Quenched free energy of a disordered frustrated Ising chain

Ising spins ± sit on an infinite chain. A step adds a spin, with weight x if it equals the last one, times y if it differs from the one before that. Steps are independently of type A with (x, y) = (6, 4) or B with (x, y) = (2, 2), equally likely. Bound γ = lim ⟨ln Z⟩/N = −βf per step.

Bounds are rounded outwards (lower ones down, upper ones up), as are the least and greatest ratios below. Gaps come from the printed numbers.

The state is the last two spins, equal or not. From the old state (row) to the new (column), the transfer matrices are A = [6 4; 24 1] and B = [2 2; 4 1].

By Jensen, averaging Z itself bounds γ from above: (1/2)A + (1/2)B = [4 3; 14 1] has the characteristic polynomial λ² − 5λ − 38 and top eigenvalue (5 + √177)/2 ≈ 9.1521, so γ ≤ 2.2140. Multiplying each type's matrix by some c > 0 only adds ⟨ln c⟩ to γ, but can improve this annealed bound (Morita). Annealing shifts the types' frequencies to 0.748 and 0.252, and c = (1, 3) counters that. It gives [6 5; 18 2], with eigenvalue 4 + √94 ≈ 13.6954, and subtracting (1/2) ln 3 leaves γ ≤ 2.0678. Such weights on runs of 2, 3 and 4 steps give 2.067065, 2.066983 and 2.0669703. From below, ln Z is convex in the entries' logarithms, so each entry may be replaced by its geometric mean: [3.4641 2.8284; 9.7980 1] has eigenvalue 7.6386, and γ ≥ 2.0332.

End the product of matrices with the column e = (2, 3), which doesn't change γ. A step M after the k steps W multiplies Z by a weighted mean of the ratios of WMe's components to We's, whatever came earlier. So the mean logarithms of the least and greatest ratio bound γ.
k = 0: Ae = (24, 51): 12 to 17; Be = (10, 11): 11/3 to 5. So (1/2) ln 12 + (1/2) ln(11/3) ≤ γ ≤ (1/2) ln 17 + (1/2) ln 5, or 1.892 ≤ γ ≤ 2.222.
k = 1: AAe = (348, 627): 209/17 to 29/2; ABe = (104, 251): 13/3 to 251/51; BAe = (150, 147): 147/11 to 15; BBe = (42, 51): 21/5 to 51/11. So (1/4) ln(209/17) + (1/4) ln(13/3) + (1/4) ln(147/11) + (1/4) ln(21/5) ≤ γ ≤ (1/4) ln(29/2) + (1/4) ln(251/51) + (1/4) ln 15 + (1/4) ln(51/11), or 2.000 ≤ γ ≤ 2.128.
k = 2: AAAe = (4596, 8979): 383/29 to 14.321; AABe = (1628, 2747): 4.381 to 407/87; ABAe = (1488, 3747): 186/13 to 14.929; ABBe = (456, 1059): 4.219 to 57/13; BAAe = (1950, 2019): 13 to 673/49; BABe = (710, 667): 667/147 to 71/15; BBAe = (594, 747): 99/7 to 249/17; BBBe = (186, 219): 73/17 to 31/7. The unrounded ratios give 2.042 ≤ γ ≤ 2.092.
k = 3: AAAAe = (63492, 119283): 13.284 to 13.815; AAABe = (20756, 41819): 4.516 to 4.658; AABAe = (23916, 39459): 14.364 to 14.691; AABBe = (6972, 12003): 4.282 to 4.370; ABAAe = (19776, 48819): 13.028 to 412/31; ABABe = (6928, 17707): 433/93 to 4.726; ABBAe = (6552, 15003): 14.167 to 273/19; ABBBe = (1992, 4683): 83/19 to 4.423; BAAAe = (27150, 27363): 13.552 to 181/13; BAABe = (8750, 9259): 175/39 to 4.586; BABAe = (10470, 9699): 14.541 to 1047/71; BABBe = (3030, 2883): 303/71 to 4.323; BBAAe = (7938, 9819): 1091/83 to 147/11; BBABe = (2754, 3507): 51/11 to 4.695; BBBAe = (2682, 3123): 1041/73 to 447/31; BBBBe = (810, 963): 135/31 to 321/73. The unrounded ratios give 2.057 ≤ γ ≤ 2.077.

Gaps are relative to the plain annealed bound's excess over the last row's midpoint, 0.147.
k | sequences | γ ≥ | γ ≤ | gap | time
3 | 16 | 2.057 | 2.077 | 14% | <0.01 s
4 | 32 | 2.0634 | 2.0707 | 5.0% | <0.01 s
5 | 64 | 2.0655 | 2.0684 | 2.0% | <0.01 s
6 | 128 | 2.0664 | 2.0676 | 0.82% | <0.01 s
7 | 256 | 2.06676 | 2.06717 | 0.28% | <0.01 s
8 | 512 | 2.06689 | 2.06705 | 0.11% | <0.01 s
10 | 2,048 | 2.066956 | 2.066980 | 0.016% | 0.01 s
12 | 8,192 | 2.0669662 | 2.0669696 | 0.0023% | 0.05 s
14 | 32,768 | 2.06696760 | 2.06696810 | 0.00034% | 0.2 s

The periodic chain AB = [28 16; 52 49] grows at 2.1185 per step, above γ. Long pure stretches, with eigenvalues (7 + √409)/2 and (3 + √33)/2, give 2.0431, below γ.